# Bounds from the two-particle reduced Hamiltonian: one C–As σ bond and one C–H σ bond of the molecule C[AsH]F with its C–As bond stretched to 2.30 Å

The molecule CH₄AsF (SMILES C[AsH]F), with its C–As bond stretched from 1.97 to 2.30 Å. Bond lengths in Å: C–H4 1.09. We keep 4 electrons in 4 localized RHF/def2-SVP orbitals, and freeze the other 48. Filled in the mean field: 1 = σ(C–H4), 2 = σ(C–As). Empty: 3 = σ*(C–As), 4 = σ*(C–H4).

H = Σ h_pq E_pq + ½ Σ (pq|rs) (E_pq E_rs − δ_qr E_ps), where E_pq = a†_p↑ a_q↑ + a†_p↓ a_q↓. It is defined by these rounded integrals, in units of 10 millihartree, with h_pq = h_qp and (pq|rs) = (qp|rs) = (rs|pq). Any others are zero.
h11 = −207, h22 = −169, h33 = −123, h44 = −120, h12 = −11, h13 = −3, h14 = −13, h23 = −28, h24 = −4, h34 = −3
(11|11) = 69, (11|22) = 36, (11|33) = 35, (11|44) = 63, (22|22) = 49, (22|33) = 43, (22|44) = 36, (33|33) = 42, (33|44) = 35, (44|44) = 63
(12|12) = 2, (13|13) = 2, (14|14) = 15, (23|23) = 12, (24|24) = 2, (34|34) = 2
(11|12) = 1, (11|23) = 12, (11|24) = 2, (11|34) = 1, (22|12) = 2, (22|13) = 2, (22|14) = 7, (22|23) = 6, (33|12) = 1, (33|13) = 1, (33|14) = 8, (33|23) = 5, (44|12) = 1, (44|14) = −1, (44|23) = 12, (44|24) = 2
(12|13) = 2, (12|14) = 1, (12|23) = 1, (12|24) = 1, (12|34) = 1, (13|14) = 1, (13|24) = 1, (13|34) = 1, (14|23) = 4, (14|24) = −1, (14|34) = −1, (24|34) = 2

Proved bounds are rounded outwards, and the gaps between them come from the printed numbers. Means, estimates and other approximate numbers below are rounded one at a time, so a list of them can miss its exact total in the last digit, and one that shows as zero may just be small. The bounds and gains that are used to compare choices come from unrounded coefficients, so a proof with rounded ones can differ from them. Choices that are combined are tuned again together, so their gains do not simply add.

The aim is to bound the lowest energy E of 4 electrons from below, with a proof that diagonalizes only a two-particle matrix.

## A trial state

H is small enough to diagonalize numerically, so we use the ground state and its energy to choose a short trial state, allowing up to nine configurations and 36 determinants in all. For an upper bound, mix these configurations, where |2200⟩ means a†_1↑ a†_1↓ a†_2↑ a†_2↓ acting on the vacuum, and so on:
φ1 = |2200⟩
φ2 = |2020⟩
φ3 = |0202⟩
φ4 = |↑↑↓↓⟩ − 2|↑↓↑↓⟩ + |↑↓↓↑⟩ + |↓↑↑↓⟩ − 2|↓↑↓↑⟩ + |↓↓↑↑⟩
The determinant |2200⟩ has the energy −2·207 − 2·169 + 69 + 49 + 4·36 − 2·2 = −494. By the Slater–Condon rules, the lower triangle of ⟨φi|H + 494|φj⟩ is
φ1: 0
φ2: 12, 81
φ3: 15, 0, 168
φ4: 24, 18, 18, 1614
Take ψ = 100 φ1 − 14 φ2 − 9 φ3 − φ4. Then ⟨ψ|H + 494|ψ⟩ = −33474 and ⟨ψ|ψ⟩ = 10289, so E ≤ −494 − 33474/10289 ≤ −497.25.

## Putting every pair in the lowest pair state

Each of N particles belongs to N − 1 pairs, so H is the sum over all pairs of M/(N − 1), where M = h(1) + h(2) + (N − 1) v(1, 2) is Coleman's reduced Hamiltonian for two particles, and v is the repulsion. If M's lowest eigenvalue is m, then M − m is a sum of projectors on pair states, each of which contributes the square of an operator that removes a pair. There are N(N − 1)/2 pairs, so E ≥ N m/2.

Write s12 for the singlet pair state of orbitals 1 and 2, t12 for their triplets, and so on. The diagonal of M is 2 h_pp + (N − 1)(pp|pp) for s_pp, and h_pp + h_qq + (N − 1)((pp|qq) ± (pq|pq)) for s_pq and t_pq. All eigenvalues below include the off-diagonal elements too, and were bounded in exact arithmetic.

With N = 4 electrons, the diagonal is
s11 −207, s12 −262, s13 −219, s14 −93, s22 −191, s23 −127, s24 −175, s33 −120, s34 −132, s44 −51
t12 −274, t13 −231, t14 −183, t23 −199, t24 −187, t34 −144
Its lowest singlet and triplet eigenvalues are at least −270.48 and −274.93, so E ≥ −2·274.93 = −549.86.

The same can be done with the 4 holes. The completely filled state has the energy −93. Holes repel each other as electrons do, and their one-particle matrix is minus the Fock matrix of that state, h′_pq = −h_pq − Σ_r (2 (pq|rr) − (pr|rq)):
h′11 = −111, h′22 = −94, h′33 = −129, h′44 = −192, h′12 = 3, h′13 = −2, h′14 = −14, h′23 = −27, h′24 = −1, h′34 = 2

With N = 4 holes, the diagonal is
s11 −15, s12 −91, s13 −129, s14 −69, s22 −41, s23 −58, s24 −172, s33 −132, s34 −210, s44 −195
t12 −103, t13 −141, t14 −159, t23 −130, t24 −184, t34 −222
Its lowest singlet and triplet eigenvalues are at least −217.19 and −223.37, so E ≥ −93 − 2·223.37 = −539.74.

Holes do better, so go on with holes. The bound is still about 42.5 below the upper bound.

## Limits on how the pairs can be distributed

From now on let s12 and t12 also stand for the mean numbers of hole pairs in those states, and n1 for the mean number of holes in orbital 1. Counting pairs gives 3 n1 = 2 s11 + Σ_q (s1q + t1q), over q ≠ 1. The bound lets all 6 pairs sit in one state, which fermions can't do. None of these quantities can be negative:
- 3 − Σ s, summed over all singlet states, which is half the excess of the total spin squared over its least value.
- 1 − n_p + s_pp, 2 − n_p − n_q + 2 s_pq and 6 − 3 n_p − 3 n_q + 2 t_pq, from squaring the operators that add a pair of holes (the D condition).
- n_p − 2 s_pp, n_p + s_pq − t_pq and 3 n_p − 3 s_pq − t_pq, from squaring the operators that flip a spin in p, or move a particle from p to q without or with a spin matrix (the G condition).
Subtracting any positive multiples of them from H only lowers it, and changes only the diagonal of M and a constant. Subtracting x s_pq or x t_pq lowers that element by 3x, and subtracting x n_p lowers each element by x for each of its particles in p.

Optimizing all 45 quantities together shows that they could raise the bound to about −510.99 (computed, not proved), and we look for a short proof that comes close to that. We add a few quantities at a time, and stop when the rest would close little of the gap to the upper bound.

## Round 1

The bound so far would be reached by about these numbers of pairs, after sharing out any under 0.1 among the rest:
t34 = 6
They imply n ≈ (0.00, 0.00, 2.00, 2.00), against (0.02, 0.04, 1.96, 1.98) in ψ. By itself a quantity can help only if it is negative for these numbers, and it can be used most heavily if it is nearly zero in ψ. Each table has a selection of the quantities not yet subtracted. Of those that are clearly negative, it has up to seven that are most negative compared with their effect on M, and any with Σ s. Of those that are clearly positive, it has the one that is smallest in ψ. The last column is what each quantity would add alone, with the best multiples (computed, not proved).

| quantity | for these numbers | in ψ | gain |
| --- | --- | --- | --- |
| 3 − Σ s | 3.00 | 0.00 | 0.0 |
| 1 − n3 + s33 | −1.00 | 0.02 | 12.4 |
| 1 − n4 + s44 | −1.00 | 0.01 | 6.6 |
| 2 − n3 − n4 + 2 s34 | −2.00 | 0.00 | 2.2 |
| n3 + s34 − t34 | −4.00 | 0.02 | 4.3 |
| n4 + s34 − t34 | −4.00 | 0.04 | 4.3 |

Optimizing these together, and leaving out those that add little, leads us to subtract
7.1(3 − Σ s) + 25.5(1 − n3 + s33) + 4.5(n3 + s34 − t34)

This leaves the constant 46.8 to pay, and the diagonal of M becomes
s11 6.3, s12 −69.7, s13 −86.7, s14 −47.7, s22 −19.7, s23 −15.7, s24 −150.7, s33 −145.2, s34 −181.2, s44 −173.7
t12 −103, t13 −120, t14 −159, t23 −109, t24 −184, t34 −187.5
Its lowest singlet and triplet eigenvalues are at least −190.02 and −190.05, so E ≥ −93 − 2·190.05 − 46.8 = −519.9.

## Round 2

The bound so far would be reached by about these numbers of pairs, after sharing out any under 0.1 among the rest:
s24 = 0.35, s34 = 1.04, s44 = 1.55, t24 = 0.92, t34 = 2.14
They imply n ≈ (0.00, 0.42, 1.06, 2.52).

| quantity | for these numbers | in ψ | gain |
| --- | --- | --- | --- |
| n4 − 2 s44 | −0.58 | 0.00 | 0.8 |
| 2 − n1 − n4 + 2 s14 | −0.52 | 0.00 | 3.1 |
| 6 − 3 n1 − 3 n4 + 2 t14 | −1.55 | 0.00 | 5.9 |
| 6 − 3 n2 − 3 n3 + 2 t23 | 1.55 | 0.00 | 0.0 |
| 6 − 3 n2 − 3 n4 + 2 t24 | −0.98 | 0.05 | 3.0 |
| 3 n2 − 3 s24 − t24 | −0.70 | 0.00 | 1.0 |
| 6 − 3 n3 − 3 n4 + 2 t34 | −0.45 | 0.00 | 1.4 |
| 3 n3 − 3 s34 − t34 | −2.08 | 0.05 | 7.8 |

Optimizing these together with the ones subtracted earlier, and leaving out those that add little, leads us to subtract, in all,
2.6(3 − Σ s) + 4.1(3 n2 − 3 s24 − t24) + 9.5(n3 + s34 − t34) + 7.1(3 n3 − 3 s34 − t34)

This leaves the constant 7.8 to pay, and the diagonal of M becomes
s11 −7.2, s12 −95.5, s13 −152, s14 −61.2, s22 −57.8, s23 −93.3, s24 −139.6, s33 −185.8, s34 −197.6, s44 −187.2
t12 −115.3, t13 −171.8, t14 −159, t23 −173.1, t24 −184, t34 −203
Its lowest singlet and triplet eigenvalues are at least −205.42 and −205.44, so E ≥ −93 − 2·205.44 − 7.8 = −511.68.

## Where the slack is

As we saw, all the quantities together give about −510.99. They only change the diagonal of M. The full D, Q and G conditions, whose squares also mix different orbitals, would give about −497.52 with the same limit on the spin (both computed, not proved).

The lower bound is at most 14.43 below the upper bound. Evaluating each nonnegative part in ψ shows where that slack lies.

| part | slack |
| --- | --- |
| 2.6(3 − Σ s) | 0.00 |
| 4.1(3 n2 − 3 s24 − t24) | 0.01 |
| 9.5(n3 + s34 − t34) | 0.17 |
| 7.1(3 n3 − 3 s34 − t34) | 0.34 |
| the pairs above the lowest eigenvalue of M | 13.91 |

## Result

So −511.68 ≤ E ≤ −497.25 is proved for this Hamiltonian. The window is 14.43 wide (about 144 millihartree). Diagonalizing in floating point gives E ≈ −497.43, which isn't part of the proof.

# The same method for one C–As σ bond and one C–H σ bond of the molecule C[AsH]F with its C–As bond stretched to 3.25 Å

The molecule CH₄AsF (SMILES C[AsH]F), with its C–As bond stretched from 1.97 to 3.25 Å. Bond lengths in Å: C–H4 1.09. We keep 4 electrons in 4 localized RHF/def2-SVP orbitals, and freeze the other 48. Filled in the mean field: 1 = σ(C–H4), 2 = σ(C–As). Empty: 3 = σ*(C–As), 4 = σ*(C–H4).

H = Σ h_pq E_pq + ½ Σ (pq|rs) (E_pq E_rs − δ_qr E_ps), where E_pq = a†_p↑ a_q↑ + a†_p↓ a_q↓. It is defined by these rounded integrals, in units of 10 millihartree, with h_pq = h_qp and (pq|rs) = (qp|rs) = (rs|pq). Any others are zero.
h11 = −198, h22 = −126, h33 = −118, h44 = −109, h12 = −4, h13 = −2, h14 = −10, h23 = −31, h24 = −4, h34 = −4
(11|11) = 70, (11|22) = 30, (11|33) = 34, (11|44) = 63, (22|22) = 35, (22|33) = 35, (22|44) = 30, (33|33) = 37, (33|44) = 33, (44|44) = 63
(12|12) = 2, (13|13) = 2, (14|14) = 15, (23|23) = 13, (24|24) = 1, (34|34) = 2
(11|12) = −1, (11|13) = −1, (11|23) = 14, (11|24) = 2, (22|12) = 2, (22|13) = 2, (22|14) = 5, (22|23) = 4, (33|12) = 1, (33|13) = 1, (33|14) = 7, (33|23) = 6, (44|12) = −1, (44|13) = −1, (44|14) = −1, (44|23) = 14, (44|24) = 2
(12|13) = 2, (12|14) = 1, (12|23) = 1, (12|24) = 1, (12|34) = 1, (13|14) = 1, (13|24) = 1, (13|34) = 2, (14|23) = 4, (14|24) = −1, (14|34) = −1, (24|34) = 1

The aim is to bound the lowest energy E of 4 electrons from below, with a proof that diagonalizes only a two-particle matrix.

## A trial state

H is small enough to diagonalize numerically, so we use the ground state and its energy to choose a short trial state, allowing up to nine configurations and 36 determinants in all. For an upper bound, mix these configurations, where |2↑↓0⟩ means a†_1↑ a†_1↓ a†_2↑ a†_3↓ acting on the vacuum, and so on:
φ1 = |2200⟩
φ2 = |2020⟩
φ3 = |0202⟩
φ4 = |↑↑↓↓⟩ − 2|↑↓↑↓⟩ + |↑↓↓↑⟩ + |↓↑↑↓⟩ − 2|↓↑↓↑⟩ + |↓↓↑↑⟩
φ5 = |0022⟩
φ6 = |2↑↓0⟩ − |2↓↑0⟩
The determinant |2200⟩ has the energy −2·198 − 2·126 + 70 + 35 + 4·30 − 2·2 = −427. By the Slater–Condon rules, the lower triangle of ⟨φi|H + 427|φj⟩ is
φ1: 0
φ2: 13, 34
φ3: 15, 0, 173
φ4: 24, 18, 18, 1368
φ5: 0, 15, 13, 24, 201
φ6: −2, 2, 0, 6, 0, 58
Take ψ = 100 φ1 − 33 φ2 − 8 φ3 − φ4 + 3 φ5 + 4 φ6. Then ⟨ψ|H + 427|ψ⟩ = −66835 and ⟨ψ|ψ⟩ = 11206, so E ≤ −427 − 66835/11206 ≤ −432.96.

## Putting every pair in the lowest pair state

All eigenvalues below include the off-diagonal elements too, and were bounded in exact arithmetic.

With N = 4 electrons, the diagonal is
s11 −186, s12 −228, s13 −208, s14 −73, s22 −147, s23 −100, s24 −142, s33 −125, s34 −122, s44 −29
t12 −240, t13 −220, t14 −163, t23 −178, t24 −148, t34 −134
Its lowest singlet and triplet eigenvalues are at least −239.27 and −241.74, so E ≥ −2·241.74 = −483.48.

The same can be done with the 4 holes. The completely filled state has the energy −67. Holes repel each other as electrons do, and their one-particle matrix is minus the Fock matrix of that state, h′_pq = −h_pq − Σ_r (2 (pq|rr) − (pr|rq)):
h′11 = −107, h′22 = −83, h′33 = −106, h′44 = −188, h′12 = 2, h′14 = −10, h′23 = −32, h′24 = −1, h′34 = 5

With N = 4 holes, the diagonal is
s11 −4, s12 −94, s13 −105, s14 −61, s22 −61, s23 −45, s24 −178, s33 −101, s34 −189, s44 −187
t12 −106, t13 −117, t14 −151, t23 −123, t24 −184, t34 −201
Its lowest singlet and triplet eigenvalues are at least −203.39 and −204.18, so E ≥ −67 − 2·204.18 = −475.36.

Holes do better, so go on with holes. The bound is still about 42.4 below the upper bound.

## Limits on how the pairs can be distributed

From now on let s12 and t12 also stand for the mean numbers of hole pairs in those states, and n1 for the mean number of holes in orbital 1. Counting pairs gives 3 n1 = 2 s11 + Σ_q (s1q + t1q), over q ≠ 1. None of these quantities can be negative:
- 3 − Σ s, summed over all singlet states, which is half the excess of the total spin squared over its least value.
- 1 − n_p + s_pp, 2 − n_p − n_q + 2 s_pq and 6 − 3 n_p − 3 n_q + 2 t_pq, from squaring the operators that add a pair of holes (the D condition).
- n_p − 2 s_pp, n_p + s_pq − t_pq and 3 n_p − 3 s_pq − t_pq, from squaring the operators that flip a spin in p, or move a particle from p to q without or with a spin matrix (the G condition).
Subtracting x s_pq or x t_pq lowers that element by 3x, and subtracting x n_p lowers each element by x for each of its particles in p.

Optimizing all 45 quantities together shows that they could raise the bound to about −450.80 (computed, not proved), and we look for a short proof that comes close to that.

## Round 1

The bound so far would be reached by about these numbers of pairs, after sharing out any under 0.1 among the rest:
t24 = 0.6, t34 = 5.4
They imply n ≈ (0.00, 0.20, 1.80, 2.00), against (0.01, 0.20, 1.80, 1.99) in ψ. The last column is what each quantity would add alone, with the best multiples (computed, not proved).

| quantity | for these numbers | in ψ | gain |
| --- | --- | --- | --- |
| 3 − Σ s | 3.00 | 0.00 | 0.0 |
| 1 − n3 + s33 | −0.80 | 0.10 | 1.0 |
| 1 − n4 + s44 | −1.00 | 0.01 | 0.6 |
| 2 − n2 − n4 + 2 s24 | −0.20 | 0.01 | 0.5 |
| n2 + s24 − t24 | −0.40 | 0.00 | 1.0 |
| 2 − n3 − n4 + 2 s34 | −1.80 | 0.00 | 0.6 |
| n3 + s34 − t34 | −3.60 | 0.01 | 0.9 |
| n4 + s34 − t34 | −3.40 | 0.20 | 0.6 |

Optimizing these together, and leaving out those that add little, leads us to subtract
5(3 − Σ s) + 12.3(1 − n3 + s33) + 3.1(n2 + s24 − t24) + 3(n3 + s34 − t34)

This leaves the constant 27.3 to pay, and the diagonal of M becomes
s11 11, s12 −82.1, s13 −80.7, s14 −46, s22 −52.2, s23 −23.8, s24 −175.4, s33 −104.3, s34 −173.7, s44 −172
t12 −109.1, t13 −107.7, t14 −151, t23 −116.8, t24 −177.8, t34 −182.7
Its lowest singlet and triplet eigenvalues are at least −188.26 and −188.29, so E ≥ −67 − 2·188.29 − 27.3 = −470.88.

## Round 2

The bound so far would be reached by about these numbers of pairs, after sharing out any under 0.1 among the rest:
s24 = 0.49, s34 = 1.01, s44 = 1.45, t24 = 1.01, t34 = 2.04
They imply n ≈ (0.00, 0.50, 1.02, 2.48).

| quantity | for these numbers | in ψ | gain |
| --- | --- | --- | --- |
| n4 − 2 s44 | −0.42 | 0.00 | 0.9 |
| 2 − n1 − n4 + 2 s14 | −0.48 | 0.00 | 5.3 |
| 6 − 3 n1 − 3 n4 + 2 t14 | −1.45 | 0.00 | 5.4 |
| 6 − 3 n2 − 3 n3 + 2 t23 | 1.45 | 0.00 | 0.0 |
| 6 − 3 n2 − 3 n4 + 2 t24 | −0.93 | 0.04 | 2.4 |
| 3 n2 − 3 s24 − t24 | −0.98 | 0.01 | 5.5 |
| 6 − 3 n3 − 3 n4 + 2 t34 | −0.42 | 0.01 | 1.2 |
| 3 n3 − 3 s34 − t34 | −2.02 | 0.03 | 13.3 |

Optimizing these together with the ones subtracted earlier, and leaving out those that add little, leads us to subtract, in all,
4.1(6 − 3 n1 − 3 n4 + 2 t14) + 3.7(n2 + s24 − t24) + 3.5(3 n2 − 3 s24 − t24) + 6.5(n3 + s34 − t34) + 6.5(3 n3 − 3 s34 − t34)

This leaves the constant 24.6 to pay, and the diagonal of M becomes
s11 20.6, s12 −95.9, s13 −118.7, s14 −36.4, s22 −89.4, s23 −85.2, s24 −159.5, s33 −153, s34 −163.7, s44 −162.4
t12 −107.9, t13 −130.7, t14 −151, t23 −163.2, t24 −164.3, t34 −175.7
Its lowest singlet and triplet eigenvalues are at least −179.93 and −179.93, so E ≥ −67 − 2·179.93 − 24.6 = −451.46.

## Where the slack is

As we saw, all the quantities together give about −450.80. They only change the diagonal of M. The full D, Q and G conditions, whose squares also mix different orbitals, would give about −433.28 with the same limit on the spin (both computed, not proved).

The lower bound is at most 18.50 below the upper bound.

| part | slack |
| --- | --- |
| 4.1(6 − 3 n1 − 3 n4 + 2 t14) | 0.00 |
| 3.7(n2 + s24 − t24) | 0.01 |
| 3.5(3 n2 − 3 s24 − t24) | 0.02 |
| 6.5(n3 + s34 − t34) | 0.08 |
| 6.5(3 n3 − 3 s34 − t34) | 0.23 |
| the pairs above the lowest eigenvalue of M | 18.15 |
| rounding of the total and of the rows above | 0.01 |

## Result

So −451.46 ≤ E ≤ −432.96 is proved for this Hamiltonian. The window is 18.50 wide (about 185 millihartree). Diagonalizing in floating point gives E ≈ −433.15, which isn't part of the proof.

# The same method for one C–As σ bond and one C–H σ bond of the molecule C[AsH]F with its C–As bond stretched to 4.75 Å

The molecule CH₄AsF (SMILES C[AsH]F), with its C–As bond stretched from 1.97 to 4.75 Å. Bond lengths in Å: C–H4 1.09. We keep 4 electrons in 4 localized RHF/def2-SVP orbitals, and freeze the other 48. Filled in the mean field: 1 = σ(C–H4), 2 = σ(C–As). Empty: 3 = σ*(C–As), 4 = σ*(C–H4).

H = Σ h_pq E_pq + ½ Σ (pq|rs) (E_pq E_rs − δ_qr E_ps), where E_pq = a†_p↑ a_q↑ + a†_p↓ a_q↓. It is defined by these rounded integrals, in units of 10 millihartree, with h_pq = h_qp and (pq|rs) = (qp|rs) = (rs|pq). Any others are zero.
h11 = −191, h22 = −103, h33 = −110, h44 = −103, h14 = −9, h23 = −35, h24 = −4, h34 = −3
(11|11) = 70, (11|22) = 26, (11|33) = 32, (11|44) = 63, (22|22) = 28, (22|33) = 30, (22|44) = 26, (33|33) = 33, (33|44) = 32, (44|44) = 63
(12|12) = 2, (13|13) = 2, (14|14) = 15, (23|23) = 16, (24|24) = 1, (34|34) = 2
(11|12) = −1, (11|13) = −1, (11|14) = 1, (11|23) = 17, (11|24) = 3, (11|34) = −1, (22|12) = 1, (22|13) = 1, (22|14) = 4, (22|23) = 3, (33|12) = 1, (33|13) = 1, (33|14) = 7, (33|23) = 7, (44|12) = −1, (44|13) = −1, (44|14) = −1, (44|23) = 17, (44|24) = 3, (44|34) = −1
(12|13) = 2, (12|14) = 2, (12|23) = 1, (12|24) = 1, (12|34) = 1, (13|14) = 1, (13|23) = 1, (13|24) = 1, (13|34) = 2, (14|23) = 5, (14|24) = −1, (14|34) = −1, (23|24) = 1, (23|34) = −1, (24|34) = 1

The aim is to bound the lowest energy E of 4 electrons from below, with a proof that diagonalizes only a two-particle matrix.

## A trial state

H is small enough to diagonalize numerically, so we use the ground state and its energy to choose a short trial state, allowing up to nine configurations and 36 determinants in all. For an upper bound, mix these configurations, where |20↑↓⟩ means a†_1↑ a†_1↓ a†_3↑ a†_4↓ acting on the vacuum, and so on:
φ1 = |2200⟩
φ2 = |2020⟩
φ3 = |0202⟩
φ4 = |0022⟩
φ5 = |20↑↓⟩ − |20↓↑⟩
φ6 = |2↑↓0⟩ − |2↓↑0⟩
φ7 = |↑↓↑↓⟩ − |↑↓↓↑⟩ − |↓↑↑↓⟩ + |↓↑↓↑⟩
The determinant |2200⟩ has the energy −2·191 − 2·103 + 70 + 28 + 4·26 − 2·2 = −390. By the Slater–Condon rules, the lower triangle of ⟨φi|H + 390|φj⟩ is
φ1: 0
φ2: 16, 15
φ3: 15, 0, 171
φ4: 0, 15, 16, 184
φ5: 2, −12, 0, −2, 144
φ6: 0, 8, 0, 0, −2, 46
φ7: −12, −6, −6, −12, −4, −6, 316
Take ψ = 50 φ1 − 33 φ2 − 4 φ3 + 3 φ4 − 3 φ5 + 4 φ6 + φ7. Then ⟨ψ|H + 390|ψ⟩ = −44935 and ⟨ψ|ψ⟩ = 3668, so E ≤ −390 − 44935/3668 ≤ −402.25.

## Putting every pair in the lowest pair state

All eigenvalues below include the off-diagonal elements too, and were bounded in exact arithmetic.

With N = 4 electrons, the diagonal is
s11 −172, s12 −210, s13 −199, s14 −60, s22 −122, s23 −75, s24 −125, s33 −121, s34 −111, s44 −17
t12 −222, t13 −211, t14 −150, t23 −171, t24 −131, t34 −123
Its lowest singlet and triplet eigenvalues are at least −228.38 and −229.11, so E ≥ −2·229.11 = −458.22.

The same can be done with the 4 holes. The completely filled state has the energy −60. Holes repel each other as electrons do, and their one-particle matrix is minus the Fock matrix of that state, h′_pq = −h_pq − Σ_r (2 (pq|rr) − (pr|rq)):
h′11 = −102, h′22 = −70, h′33 = −91, h′44 = −184, h′14 = −10, h′23 = −40, h′24 = −4, h′34 = 8

With N = 4 holes, the diagonal is
s11 6, s12 −88, s13 −91, s14 −52, s22 −56, s23 −23, s24 −173, s33 −83, s34 −173, s44 −179
t12 −100, t13 −103, t14 −142, t23 −119, t24 −179, t34 −185
Its lowest singlet and triplet eigenvalues are at least −193.94 and −191.91, so E ≥ −60 − 2·193.94 = −447.88.

Holes do better, so go on with holes. The bound is still about 45.6 below the upper bound.

## Limits on how the pairs can be distributed

From now on let s12 and t12 also stand for the mean numbers of hole pairs in those states, and n1 for the mean number of holes in orbital 1. Counting pairs gives 3 n1 = 2 s11 + Σ_q (s1q + t1q), over q ≠ 1. None of these quantities can be negative:
- 3 − Σ s, summed over all singlet states, which is half the excess of the total spin squared over its least value.
- 1 − n_p + s_pp, 2 − n_p − n_q + 2 s_pq and 6 − 3 n_p − 3 n_q + 2 t_pq, from squaring the operators that add a pair of holes (the D condition).
- n_p − 2 s_pp, n_p + s_pq − t_pq and 3 n_p − 3 s_pq − t_pq, from squaring the operators that flip a spin in p, or move a particle from p to q without or with a spin matrix (the G condition).
Subtracting x s_pq or x t_pq lowers that element by 3x, and subtracting x n_p lowers each element by x for each of its particles in p.

Optimizing all 45 quantities together shows that they could raise the bound to about −424.51 (computed, not proved), and we look for a short proof that comes close to that.

## Round 1

The bound so far would be reached by about these numbers of pairs, after sharing out any under 0.1 among the rest:
s11 = 0.21, s34 = 0.65, s44 = 5.14
They imply n ≈ (0.14, 0.00, 0.22, 3.64), against (0.01, 0.62, 1.39, 1.98) in ψ. That puts more than two holes in orbital 4. The last column is what each quantity would add alone, with the best multiples (computed, not proved).

| quantity | for these numbers | in ψ | gain |
| --- | --- | --- | --- |
| 3 − Σ s | −3.00 | 0.00 | 2.0 |
| n4 − 2 s44 | −6.64 | 0.01 | 3.1 |
| 2 − n1 − n4 + 2 s14 | −1.78 | 0.01 | 4.0 |
| 6 − 3 n1 − 3 n4 + 2 t14 | −5.35 | 0.02 | 4.0 |
| 6 − 3 n2 − 3 n3 + 2 t23 | 5.35 | 0.00 | 0.0 |
| 2 − n2 − n4 + 2 s24 | −1.64 | 0.01 | 1.6 |
| 6 − 3 n2 − 3 n4 + 2 t24 | −4.93 | 0.03 | 2.8 |
| 6 − 3 n3 − 3 n4 + 2 t34 | −5.58 | 0.01 | 2.3 |

Optimizing these together, and leaving out those that add little, leads us to subtract
3(2 − n1 − n4 + 2 s14) + 0.7(2 − n2 − n4 + 2 s24)

This leaves the constant 7.4 to pay, and the diagonal of M becomes
s11 12, s12 −84.3, s13 −88, s14 −63.3, s22 −54.6, s23 −22.3, s24 −172.8, s33 −83, s34 −169.3, s44 −171.6
t12 −96.3, t13 −100, t14 −135.3, t23 −118.3, t24 −174.6, t34 −181.3
Its lowest singlet and triplet eigenvalues are at least −187.86 and −188, so E ≥ −60 − 2·188 − 7.4 = −443.4.

## Round 2

The bound so far would be reached by about these numbers of pairs, after sharing out any under 0.1 among the rest:
s24 = 0.32, s34 = 0.33, t24 = 1.6, t34 = 3.75
They imply n ≈ (0.00, 0.64, 1.36, 2.00).

| quantity | for these numbers | in ψ | gain |
| --- | --- | --- | --- |
| 3 − Σ s | 2.35 | 0.00 | 0.0 |
| 1 − n3 + s33 | −0.36 | 0.30 | 0.9 |
| 1 − n4 + s44 | −1.00 | 0.01 | 7.1 |
| n2 + s24 − t24 | −0.64 | 0.01 | 0.5 |
| 2 − n3 − n4 + 2 s34 | −0.70 | 0.02 | 0.2 |
| n3 + s34 − t34 | −2.06 | 0.02 | 0.9 |
| 3 n3 − 3 s34 − t34 | −0.66 | 0.03 | 0.5 |
| n4 + s34 − t34 | −1.42 | 0.61 | 0.5 |

Optimizing these together with the ones subtracted earlier, and leaving out those that add little, leads us to subtract, in all,
1.4(3 − Σ s) + 10.1(1 − n4 + s44) + 16.3(2 − n1 − n4 + 2 s14) + 9.1(2 − n3 − n4 + 2 s34) + 7.7(3 n3 − 3 s34 − t34)

This leaves the constant 65.1 to pay, and the diagonal of M becomes
s11 42.8, s12 −67.5, s13 −84.5, s14 −93.8, s22 −51.8, s23 −32.8, s24 −133.3, s33 −106.8, s34 −132.6, s44 −134.1
t12 −83.7, t13 −100.7, t14 −90.2, t23 −133, t24 −143.5, t34 −140.4
Its lowest singlet and triplet eigenvalues are at least −152.6 and −152.6, so E ≥ −60 − 2·152.6 − 65.1 = −430.3.

## Round 3

This round allows every quantity subtracted earlier, including any since left out. With those, the best bound would be reached by about these numbers of pairs, after sharing out any under 0.1 among the rest:
s14 = 0.14, s24 = 0.78, s33 = 0.41, s34 = 0.5, s44 = 1.22, t24 = 1.96, t34 = 0.99
They imply n ≈ (0.05, 0.91, 0.77, 2.27).

| quantity | for these numbers | in ψ | gain |
| --- | --- | --- | --- |
| n1 − 2 s11 | 0.05 | 0.00 | 0.0 |
| n3 − 2 s33 | −0.05 | 0.01 | 0.0 |
| n4 − 2 s44 | −0.17 | 0.01 | 2.5 |
| 6 − 3 n1 − 3 n4 + 2 t14 | −0.95 | 0.02 | 5.7 |
| 3 n1 − 3 s14 − t14 | −0.28 | 0.04 | 0.1 |
| n2 + s24 − t24 | −0.27 | 0.01 | 0.1 |
| 3 n2 − 3 s24 − t24 | −1.56 | 0.03 | 3.7 |
| 6 − 3 n3 − 3 n4 + 2 t34 | −1.14 | 0.01 | 2.5 |

Optimizing these together with the ones subtracted earlier, and leaving out those that add little, leads us to subtract, in all,
20.8(1 − n4 + s44) + 14.3(6 − 3 n1 − 3 n4 + 2 t14) + 0.3(3 n3 − 3 s34 − t34)

This leaves the constant 106.6 to pay, and the diagonal of M becomes
s11 91.8, s12 −45.1, s13 −49, s14 54.6, s22 −56, s23 −23.9, s24 −109.3, s33 −84.8, s34 −107.5, s44 −114
t12 −57.1, t13 −61, t14 −121.2, t23 −119.9, t24 −115.3, t34 −121.3
Its lowest singlet and triplet eigenvalues are at least −129.04 and −129.04, so E ≥ −60 − 2·129.04 − 106.6 = −424.68.

## Where the slack is

As we saw, all the quantities together give about −424.51. They only change the diagonal of M. The full D, Q and G conditions, whose squares also mix different orbitals, would give about −402.64 with the same limit on the spin (both computed, not proved).

The lower bound is at most 22.43 below the upper bound.

| part | slack |
| --- | --- |
| 20.8(1 − n4 + s44) | 0.14 |
| 14.3(6 − 3 n1 − 3 n4 + 2 t14) | 0.23 |
| 0.3(3 n3 − 3 s34 − t34) | 0.01 |
| the pairs above the lowest eigenvalue of M | 22.05 |

## Result

So −424.68 ≤ E ≤ −402.25 is proved for this Hamiltonian. The window is 22.43 wide (about 224 millihartree). Diagonalizing in floating point gives E ≈ −402.46, which isn't part of the proof.